A quantum dot of six unit cubes in two layers

Layer 1:
· · A
B C D
E · ·

Layer 2:
· · ·
F · ·
· · ·

Layers are stacked along z, with x to the right and y up the page. Bound the lowest eigenvalue λ of the continuum −∇² in the union of A to F, with ψ = 0 on its surface. Then bound the probabilities of some well-occupied cubes.

Bounds, including those on probabilities, are rounded outwards (lower ones down, upper ones up). Gaps and the probabilities' ranges come from the printed bounds.

Enlarging the dot lowers λ, so the enclosing 3×3×2 box gives λ ≥ π²(1/9 + 1/9 + 1/4) ≥ 4.660. The ball of the same volume 6, with a radius just under 1.1273, lies lower too (Faber–Krahn), so λ ≥ π²/1.1273² ≥ 7.766. Along a wall-to-wall chord of length ℓ, the kinetic energy is at least π²/ℓ² per unit probability. Summed over the axis-parallel chords through a point, 1/ℓ² is 1/9 + 1/4 + 1/4 = 11/18 in B; 1/9 + 1/4 + 1 = 49/36 in D; 1/9 + 1 + 1 = 19/9 in C; 1/4 + 1 + 1 = 9/4 in A, E and F. So λ ≥ 11π²/18 ≥ 6.031.

A plane section, which costs at least its own lowest level (certified separately), can replace two of the chords. Each cube then pays for its section and for the chord normal to it.

normal | sections and their lower bounds | a cheapest cube | λ ≥
x | BEF 9.58; AD 12.33; C 19.73 | B: 9.58 + π²/9 | 10.67
y | BCDF 9.35; A, E 19.73 | B: 9.35 + π²/4 | 11.81
z | ABCDE 8.98; F 19.73 | B: 8.98 + π²/4 | 11.44

The inscribed 3×1×1 box BCD gives λ ≤ 19π²/9 ≤ 20.84. A better trial state mixes the normalized ground states of four boxes, each extended by zero: u₁ on BCD (3×1×1, level 20.84), u₂ on AD (1×2×1, level 22.21), u₃ on BE (1×2×1, level 22.21) and u₄ on BF (1×1×2, level 22.21). Where they overlap, (∫uᵢuⱼ, ∫∇uᵢ·∇uⱼ) is (0.214, 2.89) for u₁u₂, u₁u₃ and u₁u₄; (0.360, 5.34) for u₃u₄. These are rounded to the safe side, and ψ = 5u₁ + 2u₂ + 3u₃ + 3u₄ has ∫ψ² ≥ 70.6 and ∫|∇ψ|² ≤ 1336.94, so λ ≤ 18.94.

Hersch's method gives each shared face its own number p, and adds p∫ψ² over that face to the energy on one side and −p∫ψ² on the other, which changes nothing in total. Each cube then separates into intervals with these Robin coefficients at their ends (∞ at walls), and λ is at least the lowest cube's level. The table gives each interval's two coefficients and its ground state, with rounded constants and coordinates measured within the cube, and adds up the exact levels, each rounded down.

cube | x ends: ground state | y | z | level ≥
A | (∞, ∞): sin(πx) | (−2.1, ∞): sinh(2.03(1−y)) | (∞, ∞): sin(πz) | 9.86 − 4.12 + 9.86 = 15.60
B | (∞, 1.9): sin(2.27x) | (2.1, ∞): sin(2.31(1−y)) | (∞, 2.1): sin(2.31z) | 5.14 + 5.33 + 5.33 = 15.80
C | (−1.9, 0.8): cosh(1.93(1−x) + 0.44) | (∞, ∞): sin(πy) | (∞, ∞): sin(πz) | −3.74 + 9.86 + 9.86 = 15.98
D | (−0.8, ∞): sin(0.759(1−x)) | (∞, 2.1): sin(2.31y) | (∞, ∞): sin(πz) | 0.57 + 5.33 + 9.86 = 15.76
E | (∞, ∞): sin(πx) | (∞, −2.1): sinh(2.03y) | (∞, ∞): sin(πz) | 9.86 − 4.12 + 9.86 = 15.60
F | (∞, ∞): sin(πx) | (∞, ∞): sin(πy) | (−2.1, ∞): sinh(2.03(1−z)) | 9.86 + 9.86 − 4.12 = 15.60

Hence λ ≥ 15.60, set by A, E and F, which beats the planes' 11.81. Subdividing tightens this. Each row below uses the optimal p on its grid for the lower bound, and Rayleigh–Ritz with piecewise triquadratic functions for the upper one. Graded parts grow as 1:3:5 from both ends.

parts per side | numbers p | functions | lower | upper | gap/upper | time
1 | 5 | 11 | 15.79 | 17.58 | 10% | 6 ms
2 equal | 92 | 207 | 16.13 | 17.25 | 6.5% | 20 ms
4 equal | 944 | 2303 | 16.55 | 17.09 | 3.2% | 0.1 s
4 graded | 944 | 2303 | 16.70 | 17.06 | 2.1% | 0.1 s
6 graded | 3420 | 8591 | 16.84 | 17.03 | 1.1% | 0.8 s

Add a potential ±v where the ground state has probability P. As a trial state it gives λ(±v) ≤ λ ± vP, so with λ ≤ 17.03, Hersch's lower bounds on λ(+v) and λ(−v) confine P.

place | v | λ(+v) ≥ | λ(−v) ≥ | proved range of P | best trial state
B | 5 | 18.95 | 13.19 | 38.4% to 76.8% | 64.5%
C | 5 | 17.17 | 15.47 | 2.8% to 31.2% | 13.7%
E | 5 | 17.08 | 15.86 | 1.0% to 23.4% | 10.3%